Charge transfer with three strictly correlated electrons on 8 sites of a square lattice

A finite lattice model has three electrons, at most one per site. The sites are A (0,0), B (1,0), C (7,0), D (6,1), E (7,1), F (5,2), G (6,2), H (7,2):

  A B           C
              D E
            F G H

The softened Coulomb pair energy 180/(r + 2) is rounded to w = 60, 53, 45, 42, 37, 28, 25, 24, 23, 22, 22, 20, 20, 19 at squared distances r² = 1, 2, 4, 5, 8, 20, 26, 29, 36, 37, 40, 49, 50, 53. For 0 ≤ x ≤ 0.7 the mean occupations are ρ = A 0.5, B 0.7 − x, C 0.5, D 0.4, E 0.5, F 0.2, G 0.2, H x. A plan is a mixture of configurations (lists of occupied sites) with these means, and V(x) is the least mean repulsion of any plan.

The pair energies are
   B  C  D  E  F  G  H
A 60 20 22 20 24 22 19
B    23 25 22 28 24 22
C       53 60 37 42 45
D          60 53 60 53
E             42 53 60
F                60 45
G                   60

Lower bounds. For a potential u on the sites, let c be the least of repulsion minus summed u over the 56 configurations. Averaging over a plan gives V(x) ≥ c + Σ u_i ρ_i(x), a line of slope u_H − u_B. Each u below is optimal at the stated x, and a configuration that attains c is in brackets.
1. At x = 0, u = (10, 16, 5, 15, 11, 0, 3, 4) has c = 102 − 37 = 65 (ABE) and Σuρ = 30.8 − 12x, so V ≥ 95.8 − 12x.
2. At x = 0.7, u = (0, 4, 57, 67, 72, 43, 60, 64) has c = 84 − 121 = −37 (ACH) and Σuρ = 114.7 + 60x, so V ≥ 77.7 + 60x.
3. Lines 1 and 2 cross at x ≈ 0.25, where u = (0, 5, 49, 59, 56, 43, 48, 48) has c = 95 − 108 = −13 (ACD) and Σuρ = 97.8 + 43x, so V ≥ 84.8 + 43x.
4. Lines 2 and 3 cross at x ≈ 0.42, where u = (0, 5, 57, 67, 67, 43, 59, 59) has c = 84 − 116 = −32 (ACG) and Σuρ = 112.7 + 54x, so V ≥ 80.7 + 54x.
5. Lines 3 and 4 cross at x ≈ 0.37, where u = (0, 5, 49, 59, 59, 43, 51, 51) has c = 84 − 100 = −16 (ACG) and Σuρ = 99.9 + 46x, so V ≥ 83.9 + 46x.

Upper bounds. At both ends, and wherever the highest line changes, a plan attains it:
x = 0: 0.3 ACD + 0.2 ABE + 0.2 BCG + 0.2 BEF + 0.1 BDE costs 0.3·95 + 0.2·102 + 0.2·89 + 0.2·92 + 0.1·107 = 95.8.
Lines 1 and 3, x = 11/55 = 0.2: 0.3 BDE + 0.2 ACH + 0.2 AEF + 0.2 BCG + 0.1 ACD costs 0.3·107 + 0.2·84 + 0.2·86 + 0.2·89 + 0.1·95 = 93.4.
Lines 3 and 5, x = 0.9/3 = 0.3: 0.4 BDE + 0.2 ACG + 0.2 ACH + 0.1 AEF + 0.1 CFH costs 0.4·107 + 0.2·84 + 0.2·84 + 0.1·86 + 0.1·127 = 97.7.
Lines 5 and 4, x = 3.2/8 = 0.4: 0.2 ACH + 0.2 ADE + 0.2 BDE + 0.2 CFH + 0.1 ACG + 0.1 BEG costs 0.2·84 + 0.2·102 + 0.2·107 + 0.2·127 + 0.1·84 + 0.1·99 = 102.3.
Lines 4 and 2, x = 3/6 = 0.5: 0.3 ADE + 0.2 ACH + 0.2 BEG + 0.2 CFH + 0.1 CDH costs 0.3·102 + 0.2·84 + 0.2·99 + 0.2·127 + 0.1·151 = 107.7.
x = 0.7: 0.3 CDH + 0.2 AEG + 0.2 AEH + 0.2 CFH + 0.1 ADE costs 0.3·151 + 0.2·95 + 0.2·99 + 0.2·127 + 0.1·102 = 119.7.
Mixing neighbouring plans attains it in between, so V is exact throughout. Its greatest sag below its end-to-end chord is 9.23, and relative to that the largest gap was 31% with 2 lines, 5.4% with 3 and 2.4% with 4.

At a kink two potentials are optimal, so their difference stops a combination of counts n from fluctuating:
x | slope | in every optimal plan
0.2 | −12 → 43 | n(EG) − n(F) − 54n(A) − 55n(B) = −54, and also n(AB) = 1
0.3 | 43 → 46 | n(EGH) = 1
0.4 | 46 → 54 | n(ABF) = 1
0.5 | 54 → 60 | 5n(EH) + n(G) − n(B) = 5, and also n(EH) = 1
For any bias b between −12 and 43, V(x) − bx is least at x = 0.2.